Closed-form bounds for an acyclic C₁₄H₁₆ non-Kekulé diradical in the Hubbard model

The molecule is C₁₄H₁₆, with the SMILES [CH2]C(=C)C(=CC(=C)C(=C)C=C)C([CH2])=C. Its 14 carbons, numbered in that order, have one π orbital each, and the 13 bonds are 1–2–3, 4–5–6–7, 8–9, 10–11, 12–13, 2–4, 4–12, 6–8, 8–10 and 12–14. The Hamiltonian is H = −t Σ hᵢⱼ + U Σ nᵢ↑nᵢ↓, where hᵢⱼ = Σσ (c†ᵢσ cⱼσ + h.c.) hops along a bond. Here t = 1 and U = 12, so energies are in units of t.

We bracket E₀, the lowest energy of this finite lattice model with 14 π electrons, from the bond graph and its spectrum. Working figures are rounded, while bounds come from interval arithmetic.

Bounds are rounded outwards (lower ones down, upper ones up), and working figures to the nearest. Gaps and percentages come from the printed bounds, and a percentage after “at least” is rounded down.

The graph is bipartite, with the eight atoms 1, 3, 4, 6, 9, 10, 13 and 14 on one sublattice and six on the other, so by Lieb's theorem the ground state has spin 1. Its adjacency matrix A has two zero eigenvalues, and the others are ±x, where y = x² solves y⁶ − 13y⁵ + 61y⁴ − 127y³ + 117y² − 40y + 4 = 0. So x = 2.2534, 1.9589, 1.4142, 1.2320, 0.6295 and 0.4131. Dropping the repulsion gives E₀ ≥ −2Σx ≥ −15.803.

At half filling the repulsion equals 6Σ(nᵢ − 1)². Shared equally among each atom's bonds, it leaves 13 dimers, whose lowest states are singlets at w/2 − √(w²/4 + 4), with w the mean of 12/degree over the two ends.

degrees | bonds | w | energy ≥
1 and 2 | 1 | 9 | −0.4245
1 and 3 | 6 | 8 | −0.4722
2 and 3 | 3 | 5 | −0.7016
3 and 3 | 3 | 4 | −0.8285

These add up to −7.8480. Give each atom all of its repulsion and half of each hop. Its d neighbours act as one orbital with hopping √d/2, so that star's lowest energy is 3 − √(9 + d). With seven of degree 1, two of degree 2 and five of degree 3, E₀ ≥ −7×0.1623 − 2×0.3167 − 5×0.4642 = −4.0905.

Langer and Mattis's bound splits H − 42 by spin, into two copies of Tσ + 3Σsᵢ(nᵢσ − ½), where Tσ is one spin's hopping and sᵢ = 2nᵢ,−σ − 1 = ±1 is conserved. With s the diagonal matrix of those signs, each is at least −½tr√(A² + 9 − 3(As + sA)). Changing sign on one sublattice reverses only the last term, so by concavity it can be dropped:
E₀ ≥ 42 − tr√(A² + 9) ≈ 42 − 2(3.7520 + 3.5829 + 3.3166 + 3.2431 + 3.0653 + 3.0283) − 2×3 = −3.9764, and the certified bound is E₀ ≥ −3.977.

For upper bounds, let the two spins fill the negative levels of −A with opposite staggered potentials ±Δ. At Δ = 5.8, with ω = √(x² + Δ²), each eigenvalue ±x contributes −x²/ω to the hopping energy and Δ/ω to the total staggered moment.

x | eigenvalues | ω | x²/ω | Δ/ω
2.2534 | 2 | 6.2224 | 0.8161 | 0.9321
1.9589 | 2 | 6.1219 | 0.6268 | 0.9474
1.4142 | 2 | 5.9699 | 0.3350 | 0.9715
1.2320 | 2 | 5.9294 | 0.2560 | 0.9782
0.6295 | 2 | 5.8341 | 0.0679 | 0.9942
0.4131 | 2 | 5.8147 | 0.0293 | 0.9975
0.0000 | 2 | 5.8000 | 0.0000 | 1.0000

The hopping energy is −4.2622, and the moment per atom is m = 0.97441. Each atom's double occupancy is (1 − mᵢ²)/4, and uneven moments only lower the total, so this spin-density wave's repulsion is at most 42(1 − m²) ≈ 2.1221, and E₀ ≤ −2.140. A self-consistent unrestricted determinant reaches −2.147, with |n↑ − n↓| = 0.99 (1, 3, 7, 9, 11, 13, 14), 0.97 (5, 10) and 0.96 (2, 4, 6, 8, 12) on the atoms in brackets.

A product of singlets puts the two-electron ground state on 2–3, 4–5, 6–7, 8–9, 10–11 and 12–14 (6 − √40 = −0.3246 each), and leaves one electron on each of atoms 1 and 13. The other seven bonds average to zero, so E₀ ≤ −1.947.

With the unrestricted determinant, −3.977 ≤ E₀ ≤ −2.147, a gap of 85% of that state's binding energy from separate atoms. A matrix-product state of bond dimension 200 reaches −2.865, so at least 39% of that gap is on the upper side. The ground state is also a trial state at any other U′, with energy E₀ + (U′ − 12)D, where D = Σ⟨nᵢ↑nᵢ↓⟩. Langer and Mattis's bound is −6.373 at U′ = 6.5 and −1.857 at U′ = 27.5, so (−1.857 + 2.865)/15.5 ≤ D ≤ (−2.865 + 6.373)/5.5. The mean double occupancy D/14 therefore lies between 0.004 and 0.046.